Superlattice of three kinds of layer, with ε₁, ε₂, ε₃, ε₄, ε₅, ε₆, ε₇ and ε₈

An infinite stack has layers of kinds A, B and C. A bracket is 1 if the layers that end at i match it, forwards or backwards, and 0 otherwise, where a dot matches any layer. The energy is the sum over i of w = ε₁[C] + ε₂[AB] + ε₃[AC] + ε₄[BC] + ε₅[A.C] + ε₆[ABA] + ε₇[ACB] + ε₈[B.B]. Bound the least energy per layer, E₀, over all sequences, for (ε₁, ε₂, ε₃, ε₄, ε₅, ε₆, ε₇, ε₈) = (3, −2, −1, −2, −2, 1, 1, −2), (1, 3, 4, −6, −5, 3, −6, 5) and (1, 3, −1, −1, 2, 1, −1, 1).

A sequence is a walk v → v′ on 9 states, the last two symbols, and w(x) is the cost of appending x. For any function u, u(v′) − u(v) telescopes, so E₀ ≥ min [w + u(v′) − u(v)] over all steps. Any cycle's mean cost is an upper bound, and the best u reaches the minimum mean cycle.

For (3, −2, −1, −2, −2, 1, 1, −2), no step is cheaper than appending B to BA, so E₀ ≥ −2 − 2 = −4. Let fₖ(v) = min [w + fₖ₋₁(v′)], with f₀ = 0, be the least cost of k steps from v.

v | w(A) | w(B) | w(C) | f₁ | f₂ | f₃ | f₄
AA | 0 | −2 | 0 | −2 | −3 | −7 | −11
AB | −1 | 0 | −1 | −1 | −5 | −9 | −13
AC | −1 | −1 | 1 | −1 | −5 | −9 | −10
BA | 0 | −4 | 2 | −4 | −5 | −9 | −13
BB | −2 | −2 | 1 | −2 | −6 | −8 | −11
BC | 0 | −4 | 3 | −4 | −8 | −12 | −13
CA | −2 | −2 | 2 | −2 | −4 | −7 | −11
CB | −4 | 0 | 1 | −4 | −8 | −9 | −13
CC | −3 | −2 | 3 | −3 | −6 | −10 | −11

Cutting the walk into free pieces of k steps gives E₀ ≥ min fₖ/k = −4, −4, −4, −13/4. Karp's algorithm finds the cycle (ABCB), which gives E₀ ≤ −13/4, leaving gaps of 12%, 12%, 12%, 0. Gaps are relative to the full range of the energy per layer, from the minimum to the maximum mean cycle, 25/4. Take u = min [fₖ + (13/4)k] over k = 0 to 4. Then no excess Δ = w + u(v′) − u(v) + 13/4 is negative:

v | u | Δ(A) | Δ(B) | Δ(C)
AA | 0 | 13/4 | 5/4 | 13/4
AB | 0 | 3/2 | 13/4 | 0
AC | 0 | 9/4 | 3/4 | 4
BA | −3/4 | 4 | 0 | 6
BB | 0 | 1/2 | 5/4 | 2
BC | −9/4 | 11/2 | 0 | 33/4
CA | 0 | 5/4 | 5/4 | 21/4
CB | −3/2 | 0 | 19/4 | 7/2
CC | −1/4 | 1/2 | 0 | 25/4

Δ vanishes along CB → BA → AB → BC → CB, which repeats (ABCB), so E₀ = (ε₁ + 2ε₂ + 2ε₄ + 2ε₅ + 2ε₈)/4 = −13/4. No other cycle ties. A cheapest fault, …(ABCB) ABABCB (ABCB)…, pays 3/2 on AB → BA. Now vary ε₇ alone. As E₀ is concave, certificates at the crossings and limits (not shown) prove the whole table.

a ground state | E₀ | range
(ACBC) | ε₇/2 | ε₇ ≤ −10
(ABCACB) | (ε₇ − 5)/3 | −10 ≤ ε₇ ≤ −7
(AACBABC) | (2ε₇ − 14)/7 | −7 ≤ ε₇ ≤ −35/8
(ABCB) | −13/4 | ε₇ ≥ −35/8

For (1, 3, 4, −6, −5, 3, −6, 5), no step is cheaper than appending B to AC, so E₀ ≥ −6 − 6 = −12.

v | w(A) | w(B) | w(C) | f₁ | f₂ | f₃ | f₄
AA | 0 | 3 | 0 | 0 | −12 | −17 | −19
AB | 6 | 0 | −10 | −10 | −12 | −17 | −20
AC | 4 | −12 | −4 | −12 | −17 | −19 | −24
BA | 0 | 8 | 5 | 0 | −7 | −12 | −17
BB | 3 | 5 | −5 | −5 | −7 | −12 | −15
BC | −2 | −1 | 1 | −2 | −7 | −10 | −19
CA | −5 | 3 | 5 | −5 | −7 | −17 | −22
CB | −2 | 0 | −5 | −5 | −7 | −12 | −15
CC | −1 | −6 | 1 | −6 | −11 | −13 | −18

So E₀ ≥ min fₖ/k = −12, −17/2, −19/3, −6. Karp's algorithm finds the cycle (AACBC), which gives E₀ ≤ −24/5, leaving gaps of 61%, 31%, 13%, 10%. Gaps are relative to the full range, 59/5. Take u = min [fₖ + (24/5)k] over k = 0 to 4. Then no excess Δ = w + u(v′) − u(v) + 24/5 is negative:

v | u | Δ(A) | Δ(B) | Δ(C)
AA | −13/5 | 24/5 | 26/5 | 0
AB | −26/5 | 16 | 49/5 | 0
AC | −37/5 | 67/5 | 0 | 34/5
BA | 0 | 11/5 | 38/5 | 12/5
BB | −1/5 | 8 | 49/5 | 0
BC | 0 | 0 | 18/5 | 22/5
CA | −14/5 | 0 | 27/5 | 26/5
CB | −1/5 | 3 | 24/5 | 0
CC | −7/5 | 12/5 | 0 | 29/5

Δ vanishes along BC → CA → AA → AC → CB → BC, which repeats (AACBC), so E₀ = (2ε₁ + 2ε₃ + 2ε₄ + 2ε₅ + 2ε₇)/5 = −24/5. No other cycle ties. A cheapest fault, …(AACBC) BC (AACBC)…, pays 18/5 on BC → CB. Now vary ε₂ alone.

a ground state | E₀ | range
(AB) | 4 + ε₂ | ε₂ ≤ −27/2
(ABCB) | (2ε₂ − 11)/4 | −27/2 ≤ ε₂ ≤ −15/2
(ABC) | (ε₂ − 12)/3 | −15/2 ≤ ε₂ ≤ −3
(AABC) | (ε₂ − 17)/4 | −3 ≤ ε₂ ≤ −11/5
(AACBC) | −24/5 | ε₂ ≥ −11/5

For (1, 3, −1, −1, 2, 1, −1, 1), no step is cheaper than appending B to AC, so E₀ ≥ −1 − 1 = −2.

v | w(A) | w(B) | w(C) | f₁ | f₂ | f₃ | f₄
AA | 0 | 3 | 2 | 0 | 0 | 0 | −2
AB | 4 | 0 | 2 | 0 | 0 | −2 | −2
AC | −1 | −2 | 3 | −2 | −2 | −4 | −4
BA | 0 | 4 | 0 | 0 | −2 | −2 | −4
BB | 3 | 1 | 0 | 0 | −2 | −2 | −4
BC | −2 | 0 | 1 | −2 | −2 | −4 | −4
CA | 2 | 3 | 0 | 0 | −2 | −2 | −4
CB | 5 | 0 | 0 | 0 | −2 | −2 | −4
CC | 1 | −1 | 1 | −1 | −1 | −3 | −3

So E₀ ≥ min fₖ/k = −2, −1, −4/3, −1. Karp's algorithm finds the cycle (ACBC), which gives E₀ ≤ −1, leaving gaps of 20%, 0, 6.7%, 0. Gaps are relative to the full range, 5. Take u = min [fₖ + k] over k = 0 to 4. Then no excess Δ = w + u(v′) − u(v) + 1 is negative:

v | u | Δ(A) | Δ(B) | Δ(C)
AA | 0 | 1 | 4 | 2
AB | 0 | 5 | 1 | 2
AC | −1 | 1 | 0 | 5
BA | 0 | 1 | 5 | 0
BB | 0 | 4 | 2 | 0
BC | −1 | 0 | 2 | 3
CA | 0 | 3 | 4 | 0
CB | 0 | 6 | 1 | 0
CC | 0 | 2 | 0 | 2

Δ vanishes along BC → CA → AC → CB → BC, which repeats (ACBC), so E₀ = (ε₁ + ε₃ + ε₄ + ε₇)/2 = −1. No other cycle ties. A cheapest fault, …(ACBC) ACBBC (ACBC)…, pays 1 on CB → BB. Now vary ε₂ alone.

a ground state | E₀ | range
(AB) | 1 + ε₂ | ε₂ ≤ −9/4
(ABACBC) | (2ε₂ − 3)/6 | −9/4 ≤ ε₂ ≤ −3/2
(ACBC) | −1 | ε₂ ≥ −3/2